Casimir bounds for Mn₁₀ as a 10-site fragment of the triangular lattice

Sites 1, 2, 8 are Mn³⁺ (s = 2); sites 3…7, 9, 10 are Mn⁴⁺ (s = 3/2). H = Σ J Sᵢ·Sⱼ over 17 bonds (model values, cm⁻¹):
J = 20 on 1–3, 1–4, 2–4, 2–5, 6–8, 7–8, 8–9, 8–10
J = 10 on 3–4, 3–6, 4–5, 4–6, 4–7, 5–7, 6–7, 9–10
J = −8 on 1–2
Bound E₀, the lowest of its 2,048,000 energies, by splitting H into solvable pieces.

Bounds are rounded outwards (lower ones down, upper ones up). Gaps, the slack and its shares come from the printed numbers.

If H is a sum of pieces, E₀ is at least the sum of their lowest eigenvalues. S(A) sums the spins on the sites A, so S(A)² = Σ s(s+1) + 2Σ Sᵢ·Sⱼ. Two such spins of sizes a and b, coupled to c (written a ⊗ b → c), have S(A)·S(B) = [c(c+1) − a(a+1) − b(b+1)]/2. Images are under the 4 symmetries generated by (1 2)(3 5)(6 7) and (9 10).

Minimizing each bond, E₀ ≥ −8×2×2 − 8×20×(3/2)×(2 + 1) − 8×10×(3/2)×(3/2 + 1) = −1052. That would need S₄·S(1,2,3,5,6,7) = −2×4.5 − 4×3.75 = −24, below its minimum −16.5.

A star is a site with some of its neighbours. A linear program shares the couplings among stars:
  5 S₄·S(1,2,3,5,6,7) ≥ −5×(3/2)×(10 + 1) = −82.5
  5 S₆·S(3,4,7,8) ≥ −5×(3/2)×(13/2 + 1) = −56.25; likewise S₇·S(4,5,6,8)
  15 S₈·S(6,7,9,10) ≥ −15×2×(6 + 1) = −210
  5 S₃·S(1,4,6) ≥ −5×(3/2)×(5 + 1) = −45; likewise S₅·S(2,4,7)
  15 S₁·S(3,4) ≥ −15×2×(3 + 1) = −120; likewise S₂·S(4,5)
  5 S₉·S(8,10) ≥ −5×(3/2)×(7/2 + 1) = −33.75; likewise S₁₀·S(8,9)
  −8 S₁·S₂ ≥ −8×2×2 = −32
Pairs in several pieces get their full J: 15 + 5 = 20 on 1–3, 1–4, 6–8, 8–9; 2×5 = 10 on 3–4, 3–6, 4–6, 6–7, 9–10 (and pairs equivalent by symmetry). So E₀ ≥ −82.5 − 2×56.25 − 210 − 2×45 − 2×120 − 2×33.75 − 32 = −834.5. No weights do better: ⟨Sᵢ·Sⱼ⟩ = 4 on 1–2; −4.25 on 1–3, 2–5; −3.75 on 1–4, 2–4; −2.25 on 3–4, 4–5, 4–6, 4–7; −2.5 on 3–6, 5–7; −3.5 on 6–7; −3 on 6–8, 7–8; −4 on 8–9, 8–10; −2.75 on 9–10 obeys all such inequalities at this energy. But it makes S(8,9,10)² = 13.5 + 2×(−2×4 − 2.75) = −8, below its minimum 0.

Adding triangles:
  10 S₄·S(1,2,6,7) ≥ −10×(3/2)×(7 + 1) = −120
  10 S₈·S(6,7,9,10) ≥ −10×2×(6 + 1) = −140
  5 S(1,3,4)² ≥ 0; likewise S(2,4,5)²
  10 S₃·S(1,6) ≥ −10×(3/2)×(7/2 + 1) = −67.5; likewise S₅·S(2,7)
  5 S(6,7,8)² ≥ 0
  5 S(8,9,10)² ≥ 0
  −8 S₁·S₂ ≥ −8×2×2 = −32
Pairs in several pieces get their full J: 2×10 = 20 on 1–3, 1–4, 6–8, 8–9 (and pairs equivalent by symmetry). Subtract the squares' s(s+1) terms, 40×3.75 + 20×6 = 270. So E₀ ≥ −120 − 140 − 2×67.5 − 32 − 270 = −697. Bicliques such as S(1,4)·S(2,3) gain nothing.

S(A)², S(B)² and S(A)·S(B) commute, so mixed pieces are solvable too, bonded or not:
  8 S₄·S(1,2,6,7) ≥ −8×(3/2)×(7 + 1) = −96
  20 S₈·S(6,7,9,10) + 3 S(6,7,9,10)² is least at 2 ⊗ 6 → 4: 20×(−14) + 3×42 = −154
  4 S₃·S(1,4,6) + S(1,4,6)² is least at 3/2 ⊗ 3 → 3/2: 4×(−6) + 12 = −12 [2 images]
  −6 S(6,7)·S(9,10) + 2 S(6,7)² + 2 S(9,10)² is least at 3 ⊗ 3 → 6: −6×9 + 2×12 + 2×12 = −6
  10 S₁·S(3,4) + 3 S(3,4)² is least at 2 ⊗ 3 → 1: 10×(−8) + 3×12 = −44 [2 images]
  6 S₃·S(1,6) − S(1,6)² is least at 3/2 ⊗ 7/2 → 2: 6×(−6.75) − 15.75 = −56.25 [2 images]
  −8 S₁·S₂ ≥ −8×2×2 = −32
Pairs in several pieces get their full J: 10 + 6 + 4 = 20 on 1–3; 10 + 8 + 2 = 20 on 1–4; 2 − 2 = 0 on 1–6; 6 + 4 = 10 on 3–4, 3–6, 6–7, 9–10; 8 + 2 = 10 on 4–6; 6 − 6 = 0 on 6–9 (and pairs equivalent by symmetry). Subtract the squares' s(s+1) terms, 34×3.75 = 127.5. So E₀ ≥ −96 − 154 − 2×12 − 6 − 2×44 − 2×56.25 − 32 − 127.5 = −640.

Any state's mean energy bounds E₀ from above. A collinear state with 3, 4, 5, 8 down frustrates 3–4, 4–5, 6–7, 9–10 and gives −8×60 − 32 − 4×22.5 + 4×22.5 = −512. In a coupled state Sᵢ acts as gᵢS(A) (projection theorem), with g = 1 at first. Joining A to B adds the energy K times the product S(A)·S(B), where K = Σ J gᵢgⱼ over the bonds between them:
  Align S(4,5) to 3: g = 1/2, inner bonds 10×2.25 = 22.5.
  Align S(6,7,9,10) to 6: g = 1/4, inner bonds 2×10×2.25 = 45.
  S(6,7,9,10) with S₈, 6 ⊗ 2 → 4: product (20 − 42 − 6)/2 = −14, K = 4×20×(1/4) = 20, energy −280; g scales by (42 − 14)/20 = 7/5 and −2/5.
  S₁ with S(6…10), 2 ⊗ 4 → 6: product (42 − 6 − 20)/2 = 8, K = 0, energy 0; g scales by (6 + 8)/42 = 1/3 and 2/3.
  S(1,6…10) with S₃, 6 ⊗ 3/2 → 9/2: product (24.75 − 42 − 3.75)/2 = −10.5, K = 20×(1/3) + 10×(7/30) = 9, energy −94.5; g scales by (42 − 10.5)/24.75 = 14/11 and −3/11.
  S(1,3,6…10) with S₂, 9/2 ⊗ 2 → 13/2: product (48.75 − 24.75 − 6)/2 = 9, K = −8×(14/33) = −112/33, energy −336/11; g scales by (24.75 + 9)/48.75 = 9/13 and 4/13.
  S(1,2,3,6…10) with S(4,5), 13/2 ⊗ 3 → 7/2: product (15.75 − 48.75 − 12)/2 = −22.5, K = 20×(42/143)×(1/2) + 2×20×(4/13)×(1/2) + 10×(−27/143)×(1/2) + 3×10×(147/715)×(1/2) = 146/13, energy −3285/13.
So E₀ ≤ 22.5 + 45 − 280 − 94.5 − 336/11 − 3285/13 < −590.23, with S = 7/2.

method | certified E₀ | relative gap to −610.94
17 bonds | ≥ −1052.00 | 72%
+ 108 stars | ≥ −834.50 | 37%
+ 8 triangles | ≥ −697.00 | 14%
+ 7 bicliques | ≥ −697.00 | 14%
10 pieces as above | ≥ −640.00 | 4.8%
best mixed pieces found (0.9 s) | ≥ −637.01 | 4.3%
SDP, ⟨O†O⟩ ≥ 0 for O linear in the spins (22 moments, <0.1 s) | ≥ −806.95 | 32%
SDP, O quadratic (416 moments, 0.3 s) | ≥ −612.78 | 0.30%
collinear | ≤ −512.00 | 16%
coupled | ≤ −590.23 | 3.4%
matrix-product state (80 multiplets kept, S = 7/2, 3 s) | ≤ −610.94 | 0

Uncertified ⟨Sᵢ·Sⱼ⟩, averaged over images, in the matrix-product state (coupled state in brackets): 3.58 (3.82) on 1–2, −3.92 (−3.48) on 1–3, −3.50 (−3.38) on 1–4, 2.12 (2.19) on 3–4, −2.56 (−2.38) on 3–6, −2.24 (−2.31) on 4–6, 2.09 (2.25) on 6–7, −3.34 (−3.50) on 6–8, −3.55 (−3.50) on 8–9, 2.25 (2.25) on 9–10. The last split's slack, −610.94 + 640 = 29.06, divides among its pieces by how far their means in that state (from unrounded correlations) exceed their minima:
piece | mean | minimum | share with images
10 S₁·S(3,4) + 3 S(3,4)² | −38.9 | −44 | 35%
4 S₃·S(1,4,6) + S(1,4,6)² | −9.75 | −12 | 15%
8 S₄·S(1,2,6,7) | −91.8 | −96 | 14%
6 S₃·S(1,6) − S(1,6)² | −54.23 | −56.25 | 14%
−8 S₁·S₂ | −28.6 | −32 | 12%
−6 S(6,7)·S(9,10) + 2 S(6,7)² + 2 S(9,10)² | −4.3 | −6 | 6%
20 S₈·S(6,7,9,10) + 3 S(6,7,9,10)² | −152.9 | −154 | 4%